Superlattice of three kinds of layer, with ε₁, ε₂, ε₃, ε₄, ε₅ and ε₆

An infinite stack has layers of kinds A, B and C. A bracket is 1 if the layers that end at i match it, forwards or backwards, and 0 otherwise, where a dot matches any layer. The energy is the sum over i of w = ε₁[C] + ε₂[AB] + ε₃[AC] + ε₄[BC] + ε₅[A.B] + ε₆[ABC]. Bound the least energy per layer, E₀, over all sequences, for (ε₁, ε₂, ε₃, ε₄, ε₅, ε₆) = (1, 1, 1, −1, −1, −3), (1, −1, 2, −2, 1, −2) and (6, −8, 5, −7, −6, −3).

A sequence is a walk v → v′ on 9 states, the last two symbols, and w(x) is the cost of appending x. For any function u, u(v′) − u(v) telescopes, so E₀ ≥ min [w + u(v′) − u(v)] over all steps. Any cycle's mean cost is an upper bound, and the best u reaches the minimum mean cycle.

For (1, 1, 1, −1, −1, −3), no step is cheaper than appending C to AB, so E₀ ≥ 1 − 1 − 3 = −3. Let fₖ(v) = min [w + fₖ₋₁(v′)], with f₀ = 0, be the least cost of k steps from v.

v | w(A) | w(B) | w(C) | f₁ | f₂ | f₃ | f₄
AA | 0 | 0 | 2 | 0 | −3 | −4 | −6
AB | 1 | −1 | −3 | −3 | −4 | −6 | −7
AC | 1 | −2 | 1 | −2 | −4 | −5 | −6
BA | −1 | 1 | 2 | −1 | −2 | −4 | −5
BB | 0 | 0 | 0 | 0 | −1 | −3 | −4
BC | 0 | −1 | 1 | −1 | −3 | −4 | −5
CA | 0 | 1 | 2 | 0 | −2 | −3 | −5
CB | −2 | 0 | 0 | −2 | −3 | −4 | −6
CC | 1 | −1 | 1 | −1 | −3 | −4 | −5

Cutting the walk into free pieces of k steps gives E₀ ≥ min fₖ/k = −3, −2, −2, −7/4. Karp's algorithm finds the cycle (AABCB), which gives E₀ ≤ −7/5, leaving gaps of 55%, 21%, 21%, 12%. Gaps are relative to the full range of the energy per layer, from the minimum to the maximum mean cycle, 29/10. Take u = min [fₖ + (7/5)k] over k = 0 to 4. Then no excess Δ = w + u(v′) − u(v) + 7/5 is negative:

v | u | Δ(A) | Δ(B) | Δ(C)
AA | −2/5 | 7/5 | 0 | 13/5
AB | −9/5 | 21/5 | 11/5 | 0
AC | −6/5 | 18/5 | 0 | 17/5
BA | 0 | 0 | 3/5 | 11/5
BB | 0 | 7/5 | 7/5 | 6/5
BC | −1/5 | 8/5 | 0 | 12/5
CA | 0 | 1 | 3/5 | 11/5
CB | −3/5 | 0 | 2 | 9/5
CC | −1/5 | 13/5 | 0 | 12/5

Δ vanishes along CB → BA → AA → AB → BC → CB, which repeats (AABCB), so E₀ = (ε₁ + 2ε₂ + 2ε₄ + 2ε₅ + 2ε₆)/5 = −7/5. No other cycle ties. A cheapest fault, …(AABCB) ABCB (AABCB)…, pays 3/5 on BA → AB. Now vary ε₂ alone. As E₀ is concave, certificates at the crossings and limits (not shown) prove the whole table.

a ground state | E₀ | range
(AB) | ε₂ | ε₂ ≤ −7/2
(ABCB) | (2ε₂ − 7)/4 | −7/2 ≤ ε₂ ≤ −1/2
(AABCB) | (2ε₂ − 9)/5 | −1/2 ≤ ε₂ ≤ 13/4
(BC) | −1/2 | ε₂ ≥ 13/4

For (1, −1, 2, −2, 1, −2), no step is cheaper than appending C to AB, so E₀ ≥ 1 − 2 − 2 = −3.

v | w(A) | w(B) | w(C) | f₁ | f₂ | f₃ | f₄
AA | 0 | 0 | 3 | 0 | −3 | −5 | −8
AB | −1 | 1 | −3 | −3 | −5 | −8 | −9
AC | 2 | −1 | 1 | −1 | −4 | −5 | −8
BA | 1 | −1 | 3 | −1 | −4 | −6 | −9
BB | 0 | 0 | −1 | −1 | −3 | −6 | −7
BC | 3 | −2 | 1 | −2 | −5 | −6 | −9
CA | 0 | −1 | 3 | −1 | −4 | −6 | −9
CB | −3 | 0 | −1 | −3 | −4 | −7 | −9
CC | 2 | −2 | 1 | −2 | −5 | −6 | −9

So E₀ ≥ min fₖ/k = −3, −5/2, −8/3, −9/4. Karp's algorithm finds the cycle (ABCB), which gives E₀ ≤ −9/4, leaving gaps of 16%, 5.3%, 8.8%, 0. Gaps are relative to the full range, 19/4. Take u = min [fₖ + (9/4)k] over k = 0 to 4. Then no excess Δ = w + u(v′) − u(v) + 9/4 is negative:

v | u | Δ(A) | Δ(B) | Δ(C)
AA | 0 | 9/4 | 1 | 21/4
AB | −5/4 | 5/2 | 9/2 | 0
AC | 0 | 17/4 | 1/2 | 11/4
BA | 0 | 13/4 | 0 | 21/4
BB | 0 | 9/4 | 9/4 | 3/4
BC | −1/2 | 23/4 | 0 | 13/4
CA | 0 | 9/4 | 0 | 21/4
CB | −3/4 | 0 | 3 | 3/2
CC | −1/2 | 19/4 | 0 | 13/4

Δ vanishes along CB → BA → AB → BC → CB, which repeats (ABCB), so E₀ = (ε₁ + 2ε₂ + 2ε₄ + 2ε₆)/4 = −9/4. No other cycle ties. A cheapest fault, …(ABCB) CB (ABCB)…, pays 3/2 on CB → BC. Now vary ε₄ alone.

a ground state | E₀ | range
(BC) | (1 + 2ε₄)/2 | ε₄ ≤ −7/2
(ABCB) | (2ε₄ − 5)/4 | −7/2 ≤ ε₄ ≤ 1/2
(AB) | −1 | ε₄ ≥ 1/2

For (6, −8, 5, −7, −6, −3), no step is cheaper than appending B to AA, so E₀ ≥ −8 − 6 = −14.

v | w(A) | w(B) | w(C) | f₁ | f₂ | f₃ | f₄
AA | 0 | −14 | 11 | −14 | −22 | −34 | −42
AB | −8 | −6 | −4 | −8 | −20 | −28 | −40
AC | 5 | −13 | 6 | −13 | −24 | −32 | −44
BA | −6 | −8 | 11 | −8 | −20 | −28 | −40
BB | −14 | 0 | −1 | −14 | −22 | −34 | −42
BC | −1 | −7 | 6 | −7 | −18 | −26 | −38
CA | 0 | −8 | 11 | −8 | −16 | −28 | −36
CB | −11 | 0 | −1 | −11 | −19 | −31 | −39
CC | 5 | −7 | 6 | −7 | −18 | −26 | −38

So E₀ ≥ min fₖ/k = −14, −12, −34/3, −11. Karp's algorithm finds the cycle (AABB), which gives E₀ ≤ −10, leaving gaps of 22%, 11%, 7.4%, 5.6%. Gaps are relative to the full range, 18. Take u = min [fₖ + 10k] over k = 0 to 4. Then no excess Δ = w + u(v′) − u(v) + 10 is negative:

v | u | Δ(A) | Δ(B) | Δ(C)
AA | −4 | 10 | 0 | 21
AB | 0 | 2 | 0 | 6
AC | −4 | 19 | 0 | 20
BA | 0 | 0 | 2 | 17
BB | −4 | 0 | 10 | 13
BC | 0 | 9 | 2 | 16
CA | 0 | 6 | 2 | 17
CB | −1 | 0 | 7 | 10
CC | 0 | 15 | 2 | 16

Δ vanishes along BB → BA → AA → AB → BB, which repeats (AABB), so E₀ = (ε₂ + 2ε₅)/2 = −10. No other cycle ties. A cheapest fault, …(AABB) ABB (AABB)…, pays 2 on BA → AB. Now vary ε₄ alone.

a ground state | E₀ | range
(BC) | 3 + ε₄ | ε₄ ≤ −43/3
(AABCB) | (2ε₄ − 28)/5 | −43/3 ≤ ε₄ ≤ −11
(AABB) | −10 | ε₄ ≥ −11